Ground-state bootstrap of a tetrahedron of quartic oscillators

On the whole of ℝ⁴, with ħ = 1, H = ½(p_x² + p_y² + p_z² + p_w²) + V and
  V = (x⁴ + y⁴ + z⁴ + w⁴) + 0.5(x²w² + x²y² + x²z² + y²w² + y²z² + z²w²) + 0.5x².
Bound the ground energy E₀ on both sides.

Bounds, including derived ones, are rounded outwards (lower ones down, upper ones up). Widths and growth factors come from the printed numbers, and keep two significant digits.

Expanded, V = x⁴ + 0.5x²y² + 0.5x²z² + 0.5x²w² + y⁴ + 0.5y²z² + 0.5y²w² + z⁴ + 0.5z²w² + w⁴ + 0.5x². The ground state is invariant under w → −w, z → −z, y → −y, x → −x, (z, w) → (w, z) and (y, z) → (z, y). The partial derivatives of V are
  V_x = 4x³ + xy² + xz² + xw² + x
  V_y = x²y + 4y³ + yz² + yw²
  V_z = x²z + y²z + 4z³ + zw²
  V_w = x²w + y²w + z²w + 4w³
Stationarity, ⟨[H, O]⟩ = 0, gives
  O = xp_x: ⟨p_x²⟩ = 4⟨x⁴⟩ + ⟨x²y²⟩ + ⟨x²z²⟩ + ⟨x²w²⟩ + ⟨x²⟩
  O = yp_y: ⟨p_y²⟩ = ⟨x²y²⟩ + 4⟨y⁴⟩ + ⟨y²z²⟩ + ⟨y²w²⟩
So E₀ = ⟨ε⟩, with ε = 3x⁴ + 1.5x²y² + 1.5x²z² + 1.5x²w² + 3y⁴ + 1.5y²z² + 1.5y²w² + 3z⁴ + 1.5z²w² + 3w⁴ + x².

Every state has ⟨O†O⟩ ≥ 0, and the ground state also has ⟨O†[H, O]⟩ ≥ 0, as O cannot lower its energy. For O = ∂_x + W, with a polynomial W, these are ⟨P⟩ ≥ 0 and ⟨N⟩ ≥ 0, where
  P = xV_x + W² − W_x, N = ½V_xx − 2WV_x + 0.5|∇W|², and likewise in the other variables.

From below:
  O = ∂_x + 1.8x: P₁ = 4x⁴ + x²y² + x²z² + x²w² + 4.24x² − 1.8
  O = ∂_y + 1.5y: P₂ = x²y² + 4y⁴ + y²z² + y²w² + 2.25y² − 1.5
  O = ∂_z + 1.5z: P₃ = x²z² + y²z² + 4z⁴ + z²w² + 2.25z² − 1.5
  O = ∂_w + 1.5w: P₄ = x²w² + y²w² + z²w² + 4w⁴ + 2.25w² − 1.5
  ε − 0.5P₁ − 0.5P₂ − 0.5P₃ − 0.5P₄ = x⁴ + 0.5x²y² + 0.5x²z² + 0.5x²w² + y⁴ + 0.5y²z² + 0.5y²w² + z⁴ + 0.5z²w² + w⁴ − 1.12x² − 1.125y² − 1.125z² − 1.125w² + 3.15
This equals 2.4 + vᵀGv, where the positive pivots of G's Gaussian elimination show that it is a sum of squares:
  v = (w², z², y², x², 1), G = [1, 0.25, 0.25, 0.25, −0.5625; 0.25, 1, 0.25, 0.25, −0.5625; 0.25, 0.25, 1, 0.25, −0.5625; 0.25, 0.25, 0.25, 1, −0.56; −0.5625, −0.5625, −0.5625, −0.56, 0.75], pivots ≈ 1.0, 0.94, 0.90, 0.88, 0.028
Hence E₀ ≥ 2.4.

From above:
  O = ∂_x + 2.5x: N₅ = −20x⁴ − 5x²y² − 5x²z² − 5x²w² + x² + 0.5y² + 0.5z² + 0.5w² + 3.625
  O = ∂_y + 2.5y: N₆ = −5x²y² − 20y⁴ − 5y²z² − 5y²w² + 0.5x² + 6y² + 0.5z² + 0.5w² + 3.125
  O = ∂_z + 2.5z: N₇ = −5x²z² − 5y²z² − 20z⁴ − 5z²w² + 0.5x² + 0.5y² + 6z² + 0.5w² + 3.125
  O = ∂_w + 2.5w: N₈ = −5x²w² − 5y²w² − 5z²w² − 20w⁴ + 0.5x² + 0.5y² + 0.5z² + 6w² + 3.125
  −ε − 0.2N₅ − 0.2N₆ − 0.2N₇ − 0.2N₈ = x⁴ + 0.5x²y² + 0.5x²z² + 0.5x²w² + y⁴ + 0.5y²z² + 0.5y²w² + z⁴ + 0.5z²w² + w⁴ − 1.5x² − 1.5y² − 1.5z² − 1.5w² − 2.6
This equals −3.9 + vᵀGv:
  v = (w², z², y², x², 1), G = [1, 0.25, 0.25, 0.25, −0.75; 0.25, 1, 0.25, 0.25, −0.75; 0.25, 0.25, 1, 0.25, −0.75; 0.25, 0.25, 0.25, 1, −0.75; −0.75, −0.75, −0.75, −0.75, 1.3], pivots ≈ 1.0, 0.94, 0.90, 0.88, 0.014
Hence E₀ ≤ 3.9.

Give weight 1 to x, y, z and w and weight 2 to each momentum. Both conditions, for all O up to a total weight, and stationarity, for products of two such O, form a semidefinite program in the moments. Its least and greatest ⟨H⟩ bound E₀, and its duals are checked exactly. The width between the bounds is relative to the zero-point energy, E₀ − min V ≈ 3.02.

constraints | free moments | lower | upper | width | seconds
⟨V⟩ with position moments only | 6 | 0 | none | — | 0.05
weight 2, without ⟨O†[H, O]⟩ ≥ 0 | 6 | 2.42 | none | — | 0.1
weight 2 (19 operators) | 6 | 2.42 | 3.88 | 0.48 | 0.1
weight 3 (55 operators) | 15 | 3.0159 | 3.084 | 0.023 | 0.5
weight 4 (140 operators) | 31 | 3.020670 | 3.02155 | 2.9×10⁻⁴ | 2
weight 5 (316 operators) | 61 | 3.02069575 | 3.02069673 | 3.2×10⁻⁷ | 4
weight 6 (660 operators) | 112 | 3.02069582 | 3.02069584 | 6.6×10⁻⁹ | 23

Trial states give E₀ ≤ 3.0229 (Hartree product) and E₀ ≤ 3.02069585 (15 oscillator states a variable). The bootstrap's upper bound passes the first at weight 4.

With constraints left out at weight 4, each bound's distance from the opposite end of the best interval, [3.02069582, 3.02069584], grows by the factor in brackets:

restriction | lower | upper
momenta appear in no product | 3.006 (×570) | 3.88 (×1000)
no product of two momenta | 3.02050 (×7.6) | 3.02156 (×1.0)
no O above weight 2 mixes three variables | 3.020669 (×1.0) | 3.02156 (×1.0)
⟨O†O⟩ only without momenta | 2.46 (×22000) | 3.15 (×150)
⟨O†O⟩ only to weight 3 | 3.0162 (×170) | 3.038 (×20)

The same constraints bound other means. The further columns are uncertified.

mean of | certified at weight 4 | a loose optimum at weight 2, without ⟨O†[H, O]⟩ ≥ 0 | Hartree product state
x² | [0.23833, 0.23859] | 0.2828 | 0.24
y² | [0.26356, 0.26403] | 0.33 | 0.26
x²y² | [0.06153, 0.06179] | 0.094 | 0.063
z²w² | [0.06787, 0.06827] | 0.11 | 0.069
x⁴ | [0.15884, 0.15908] | 0.07997 | 0.16
p_x² | [1.05905, 1.05947] | 0.88 | 1.06

The loose optimum has ⟨x⁴⟩/⟨x²⟩² = 1.00, as if |x| took a single value, while the true ratio is in [2.790, 2.801]. The covariance of x² and y² is in [−0.00147, −0.00102], so they are anticorrelated. The variance of y is at least 0.263, so the dipole sum rule makes its polarizability at least 4 × 0.263² ≥ 0.276.